A lower bound worked in full for the methylperoxy radical (CH₃OO) with C–O2 at 2.9 Å, (3e, 3o)

The model geometry is Cs, with these bond lengths in Å: O1–O2 1.29; C–O2 1.43; C–H1 1.09; C–H2, C–H3 1.09. Angles: O1–O2–C 112°, H1–C–O2 106°, H2–C–O2 109°. Dihedrals: H2–C–O2–O1 −60°, H1–C–O2–O1 180°. From there C–O2 is set to 2.9 Å, the pieces moving rigidly. H is the Coulomb Hamiltonian of 3 electrons in the 3 natural orbitals of a ²A″ CASSCF/def2-SVP solution, with 11 inner orbitals (9 a′, 2 a″) kept full.

Orbitals (Cs labels; main atomic weights):
1 (a′): σ(C–O2); O2 2p 45%, C 2p 42%
2 (a″): π*(O1–O2); O1 2p 82%, O2 2p 18%
3 (a′): σ*(C–O2); C 2p 47%, O2 2p 39%

With E_pq = Σ_σ a†_pσ a_qσ, and leaving out the constant energy of the nuclei and inner orbitals, H = Σ h_pq E_pq + ½ Σ (pq|rs)(E_pq E_rs − δ_qr E_ps). The integrals below, rounded to whole millihartrees (mEh), define this finite model, whose lower bounds say nothing about the continuum. Those not related to them by permutation symmetry are zero.
h₁₁ = −1067, h₂₂ = −1234, h₃₃ = −1002, h₁₃ = −239
(11|11) = 422, (22|22) = 715, (33|33) = 438, (11|22) = 328, (11|33) = 428, (22|33) = 318
(12|12) = 7, (13|13) = 224, (23|23) = 7
(11|13) = 43, (12|23) = 7, (13|22) = 155, (13|33) = 29

Enclose its lowest doublet energy E by a trial state and a certificate short enough to check.

Energy bounds are rounded outwards (lower ones down, upper ones up), and floors on eigenvalues and the certificate's constant are rounded down. Gaps come from the printed energies.

The determinant Φ with occupations |210⟩ has E₀ = 2h₁₁ + h₂₂ + (11|11) + 2(11|22) − (12|12) = −2297. These orthogonal functions have its spin:
E₃₁²Φ/2, with coupling to Φ (13|13) = 224, lies −2h₁₁ + 2h₃₃ − (11|11) + (33|33) − 2(11|22) + 2(22|33) + (12|12) − (23|23) = 126 above it
On Φ and these, H − E₀ has the lower triangle [0; 224, 126]. The coefficients 1, −0.76 give E ≤ −2297 − 267.7024/1.5776 ≤ −2466.68. Full CI, which is numerically exact, gives E ≤ −2472.198, so the correlation energy E₀ − E is 175.198 mEh.

On 3 electrons, H is a sum over pairs of K = (h + h′)/2 + v, where h and h′ act on the pair's two electrons and v is their repulsion. A doublet has on average 1.5 singlet and 1.5 triplet pairs. Each costs at least K's lowest eigenvalue for its spin (the D condition). The normalized pair 11 has 2×(−1067)/2 + 422 = −645.0, and 12 has (−1067 − 1234)/2 + 328 ± 7. Here are K's blocks, as rounded lower triangles, each with a floor on its eigenvalues that was proved by exact elimination.
Singlet 11, 13, 22, 33: [−645.0; −108.2, −382.5; 7.0, 9.9, −519.0; 224.0, −128.0, 7.0, −564.0] ≥ −832.2
Singlet 12, 23: [−815.5; 42.5, −793.0] ≥ −848.3
Triplet 12, 23: [−829.5; −28.5, −807.0] ≥ −848.9
Triplet 13: −830.5
So E ≥ −1.5×848.3 − 1.5×848.9 = −2545.8, a gap of 42% of the correlation energy.

Holes give the Q condition. The full shell has the Fock elements F₁₁ = −1067 + 422 + 2×328 − 7 + 2×428 − 224 = 636, F₂₂ = −1234 + 715 + 2×328 − 7 + 2×318 − 7 = 759, F₃₃ = −1002 + 438 + 2×428 − 224 + 2×318 − 7 = 697 and F₁₃ = 136, and the energy tr(h + F) = −1211. Its 3 holes have −F for h and the same repulsion, and form 1.5 singlet and 1.5 triplet pairs.
Singlet 11, 13, 22, 33: [−214.0; −35.4, −14.5; 7.0, 9.9, −44.0; 224.0, −55.2, 7.0, −259.0] ≥ −462.4
Singlet 12, 23: [−362.5; 94.0, −403.0] ≥ −479.0
Triplet 12, 23: [−376.5; −80.0, −417.0] ≥ −479.3
Triplet 13: −462.5
So E ≥ −1211 − 1.5×479.0 − 1.5×479.3 ≥ −2648.5, a gap of 101%.

Subtracting squares first does better. Let γ_pq = ⟨E_pq⟩ and Γ_pq,rs = Σ_στ ⟨a†_pσ a†_qτ a_sτ a_rσ⟩ = Γ_qp,sr = Γ_rs,pq in a real state, so that ⟨H⟩ = Σ h_pq γ_pq + ½ Σ (pr|qs) Γ_pq,rs. ‖B‖² is ⟨B†B⟩ summed over any spin components, and P†_pq = a†_p↑a†_q↓ + a†_q↑a†_p↓ (one term if p = q).
s₁ = ‖P†₁₁ + 0.75P†₃₃ − 0.31P†₁₃‖² = 1.7547 − 1.0961γ₁₁ − 0.6586γ₃₃ + 1.085γ₁₃ + 0.5Γ₁₁,₁₁ + 0.0961Γ₁₃,₁₃ + 0.0961Γ₁₃,₃₁ + 0.28125Γ₃₃,₃₃ − 0.62Γ₁₁,₁₃ + 0.75Γ₁₁,₃₃ − 0.465Γ₁₃,₃₃
s₂ = ‖P†₂₂‖² = 1 − γ₂₂ + 0.5Γ₂₂,₂₂

In ⟨H⟩ − 104.9s₁ − 54s₂, these coefficients change:
constant: −1.7547×104.9 − 54 ≥ −238.07
γ₁₁: −1067 + 1.0961×104.9 ≈ −952.02
γ₂₂: −1234 + 54 = −1180
γ₃₃: −1002 + 0.6586×104.9 ≈ −932.91
γ₁₃: −478 − 1.085×104.9 ≈ −591.82
Γ₁₁,₁₁: 211 − 0.5×104.9 = 158.55
Γ₁₃,₁₃: 428 − 0.0961×104.9 ≈ 417.92
Γ₁₃,₃₁: 224 − 0.0961×104.9 ≈ 213.92
Γ₂₂,₂₂: 357.5 − 0.5×54 = 330.5
Γ₃₃,₃₃: 219 − 0.28125×104.9 ≈ 189.5
Γ₁₁,₁₃: 86 + 0.62×104.9 ≈ 151.04
Γ₁₁,₃₃: 224 − 0.75×104.9 ≈ 145.33
Γ₁₃,₃₃: 58 + 0.465×104.9 ≈ 106.78
Sharing each, unrounded, among its equal moments gives new integrals, and a new K.
Singlet 11, 13, 22, 33: [−634.92; −102.44, −310.63; 7.00, 9.90, −519.00; 145.33, −133.73, 7.00, −553.92] ≥ −745.30
Singlet 12, 23: [−731.01; 14.05, −731.46] ≥ −745.29
Triplet 12, 23: [−745.01; −0.05, −745.46] ≥ −745.47
Triplet 13: at least −738.47
So E ≥ −238.07 − 1.5×745.30 − 1.5×745.47 ≥ −2474.23, a gap of 1.2%, and with the short trial state −2474.23 ≤ E ≤ −2466.68.

What each square buys, with the weights optimized afresh each time:
square | E ≥ with those up to it | E ≥ with all but it
s₁ | −2501.2 | −2529.6
s₂ | −2474.2 | −2501.2

A semidefinite program over all squares of aa, a†a† and a†a (DQG) certifies −2473.402 (a gap of 0.69%, in 0.05 s). Adding T1 and T2′, the sums of two squares of cubic operators whose three-electron terms cancel, gives −2472.199 (exact but for rounding).